Proving the ground-state spin of a seven-site cluster with nine bonds as the repulsion varies

The seven sites have one orbital each, and the nine bonds are 1–2–3–4–5, 6–7, 1–7, 2–4, 2–5 and 2–6. The Hamiltonian is H = −t Σ hᵢⱼ + U Σ nᵢ↑nᵢ↓, where hᵢⱼ = Σσ (c†ᵢσ cⱼσ + h.c.) hops along a bond. Here t = 1, so energies are in units of t.

E(S) is the finite model's lowest energy with nine electrons and total spin S. Which spin is lowest at each point of 8 ≤ U ≤ 24?

Lower bounds are rounded down, intervals where the spin is proved are rounded inwards, and those that contain a crossing outwards. Percentages come from the printed intervals.

The one-electron levels are −2.895, −1.414, 0 (twice), 0.603, 1.414 and 2.292, so nine free electrons leave an open shell, with one in the orbital at 0.603. Values on a grid prove nothing in between, but each E is a minimum of functions linear in U, and so is concave. It therefore lies above the chord through any two lower bounds, between their points, and below the straight line ⟨H(U)⟩ of any one trial state, whose slope is that state's number of doubly occupied sites. The lower bounds below come from verified Cholesky factorizations (the numbers of multiplets are 490 for S = 1/2 and 224 for S = 3/2; 0.3 s in all), and the lines from the lowest state at each point, rounded upwards.

U | E(1/2) ≥ | line above E(1/2) | E(3/2) ≥ | line above E(3/2) | other spins ≥
8 | 10.9296 | −5.9175 + 2.1059U | 11.0910 | −5.4423 + 2.0667U | 11.6906
12 | 19.2286 | −5.4021 + 2.0526U | 19.2799 | −5.1189 + 2.0333U | 19.6906
15 | 25.3573 | −5.1672 + 2.035U | 25.3612 | −4.9696 + 2.0221U | 25.6906
16 | 27.3902 | −5.1059 + 2.0311U | 27.3820 | −4.9307 + 2.0196U | 27.6906
24 | 43.5592 | −4.7855 + 2.0144U | 43.4881 | −4.7275 + 2.009U | 43.6906

The lines above E(3/2) from U = 16 and 24 meet at U ≈ 19.169811, at a height of 33.7847. The nearest rival chord, under E(1/2), is at 33.7968 there and clears both ends too, so S = 3/2 on that whole interval. Between U = 15 and 16, the chord under E(3/2) minus the line −5.1672 + 2.035U above E(1/2) goes from 0.0034 to −0.0108, which gives S = 1/2 from 15 up to 15.23. Between U = 16 and 15, the chord under E(1/2) minus the line −4.9307 + 2.0196U above E(3/2) goes from 0.0073 to −0.0060, which gives S = 3/2 from 16 down to 15.452. The points were chosen one at a time, each near the middle of a long stretch that was still open. Using every interval's chords and the lines from its two ends, they decide this much:

point added | proved | share of the range left open
8 and 24 | S = 1/2 on (8, 9.98); S = 3/2 on (21.68, 24) | 73%
16 | S = 1/2 on (8, 10.32); S = 3/2 on (15.81, 24) | 34%
12 | S = 1/2 on (8, 14.26); S = 3/2 on (15.65, 24) | 8.7%
15 | S = 1/2 on (8, 15.23); S = 3/2 on (15.43, 24) | 1.3%

The doublet and the quartet cross somewhere in 15.23 ≤ U ≤ 15.43. At U = 15 their lines' slopes are 2.035 and 2.0221, so raising U favours the quartet.